Glauber dynamics of a lattice gas on the breathing kagome lattice

Every site of the breathing kagome lattice (each site has 2 up-triangle bonds and 2 down-triangle bonds) has a particle (●) or none (○). A configuration's weight has a factor 1/2 per up-triangle bond with both ends occupied, 1/3 per down-triangle bond with both ends occupied and 3 per particle. At rate 1 each site is redrawn given the rest. Bound the generator's least nonzero decay rate Δ, for all large periodic systems whose sides are multiples of 6 cells.

All bounds and ranges are rounded outwards (lower limits down, upper ones up). The percentage width comes from the printed bounds.

Dobrushin's bound. A one-site difference between two coupled copies heals at rate 1. It spreads to a neighbour no faster than its influence, the total variation by which it changes that neighbour's law. So Δ ≥ 1 − Σ influence. Throughout, outside neighbours are treated as independent, even if shared or adjacent, which only adds cases. A site's law, as one neighbour (the partner) changes, with one row for each value of its odds:
other neighbours | odds ●:○ without the partner | P(●) if the partner is ●, ○ | influence
up-triangle bond:
up-triangle ●, down-triangle ●● | 1:6 | 1/13, 1/7 | 6/91
up-triangle ●, down-triangle ●○ | 1:2 | 1/5, 1/3 | 2/15
up-triangle ●, down-triangle ○○ | 3:2 | 3/7, 3/5 | 6/35
up-triangle ○, down-triangle ●● | 1:3 | 1/7, 1/4 | 3/28
up-triangle ○, down-triangle ●○ | 1:1 | 1/3, 1/2 | 1/6
up-triangle ○, down-triangle ○○ | 3:1 | 3/5, 3/4 | 3/20
down-triangle bond:
up-triangle ●●, down-triangle ● | 1:4 | 1/13, 1/5 | 8/65
up-triangle ●●, down-triangle ○ | 3:4 | 1/5, 3/7 | 8/35
up-triangle ●○, down-triangle ● | 1:2 | 1/7, 1/3 | 4/21
up-triangle ●○, down-triangle ○ | 3:2 | 1/3, 3/5 | 4/15
up-triangle ○○, down-triangle ● | 1:1 | 1/4, 1/2 | 1/4
up-triangle ○○, down-triangle ○ | 3:1 | 1/2, 3/4 | 1/4
Here 1 − (2·6/35 + 2·4/15) gives Δ ≥ 13/105.

Pairs. Minus the generator is a sum H of projectors hₓ = 1 − (conditional average over site x), which commute unless adjacent, so H² ≥ H + Σ{h,h′} over bonds. Also {h,h′} ≥ −c(h + h′), with c the two sites' maximal correlation given the rest. The largest distinct values:
bond | their odds without each other | joint weights | c²
up-triangle | 3:2, 3:2 | [[9,12], [12,8]] | 72²/(21·20·21·20) = 36/1225
down-triangle | 3:2, 3:2 | [[3,6], [6,4]] | 24²/(9·10·9·10) = 16/225
So the largest c on each bond equals the largest influence, and this gains nothing on Dobrushin.

The coefficient of h may depend on the other sites, which h leaves alone. An exact check shows {h,h′} + ah + a′h′ ≥ 0 with these a, listed by the site's odds without its partner, for partner ●, ○:
down-triangle bond: 1:4 → 0.3, 0.11; 3:4 → 0.33, 0.2; 3:2 → 0.31, 0.24; 3:1 → 0.25, 0.27; 1:2 → 0.3, 0.17; 1:1 → 0.29, 0.24
up-triangle bond: 1:6 → 0.1, 0.07; 3:2 → 0.2, 0.15; 3:1 → 0.16, 0.13; 1:2 → 0.18, 0.13; 1:3 → 0.14, 0.11; 1:1 → 0.19, 0.16
Over its bonds, a site's a add up, for example, to 0.11 + 0.33 + 2·0.18 = 0.8 amid up-triangle ●●, down-triangle ●○; 2·0.2 + 2·0.2 = 0.8 amid up-triangle ●●, down-triangle ○○; 0.31 + 0.17 + 0.13 + 0.19 = 0.8 amid up-triangle ●○, down-triangle ●○; 2·0.24 + 0.15 + 0.16 = 0.79 amid up-triangle ●○, down-triangle ○○; 2·0.29 + 2·0.11 = 0.8 amid up-triangle ○○, down-triangle ●●; 0.25 + 0.24 + 2·0.16 = 0.81 amid up-triangle ○○, down-triangle ●○; 2·0.27 + 2·0.13 = 0.8 amid up-triangle ○○, down-triangle ○○. The largest possible sum is 0.81, so Δ ≥ 0.19.

Clusters. A semidefinite program shares the products in H² among the bonds and the connected sets of k sites, so that each set's Σb{h,h′} + Σah is ≥ 0 for every boundary. Then Δ ≥ 1 − Σa, summed over the sets that contain a site.
k | shapes | boundary cases | Δ ≥ (each a constant) | Δ ≥ (each a depends on the neighbours) | unknowns in the latter | seconds
2 | 2 | 42 | 0.123 | 0.219 | 24 | 0.04
3 | 3 | 206 | 0.584 | 0.591 | 87 | 0.5
4 | 4 | 786 | 0.586 | 0.594 | 168 | 7
Without the positive products of non-neighbours, k = 4 gives 0.591.

Upper bound. Δ ≤ ⟨H²⟩/⟨H⟩ for any test function. Take Σεₓuₓ, with u = 1, 0 on ●, ○ and ε having phases in multiples of π/3 whose differences have mean cosine −1/2 on up-triangle bonds and −1/2 on down-triangle bonds (averaging over the pattern's symmetric images gives every such bond that mean). With dₓ = hₓuₓ, the ratio is 1 + 2Σ_bonds Re(ε*ε′)⟨dd′⟩/Σ_sites |ε|²⟨d²⟩. Each average lies between its extremes over all boundary conditions of a surrounding patch:
patch | ⟨d²⟩ | ⟨dd′⟩ up-triangle | ⟨dd′⟩ down-triangle | Δ ≤
7 sites (0.01 s) | 0.191 to 0.22 | 0.0261 to 0.034 | 0.0413 to 0.0549 | 0.694
10 sites (0.01 s) | 0.197 to 0.218 | 0.0275 to 0.0333 | 0.0423 to 0.0543 | 0.680
14 sites (0.03 s) | 0.202 to 0.215 | 0.0284 to 0.0325 | 0.0445 to 0.0529 | 0.661
20 sites (0.6 s) | 0.206 to 0.214 | 0.0294 to 0.0318 | 0.0469 to 0.0506 | 0.644
Per cell, the last is 1 + (−3·0.0294 − 3·0.0469)/(3·0.214). So 0.594 ≤ Δ ≤ 0.644, a width of 7.8% of the upper bound.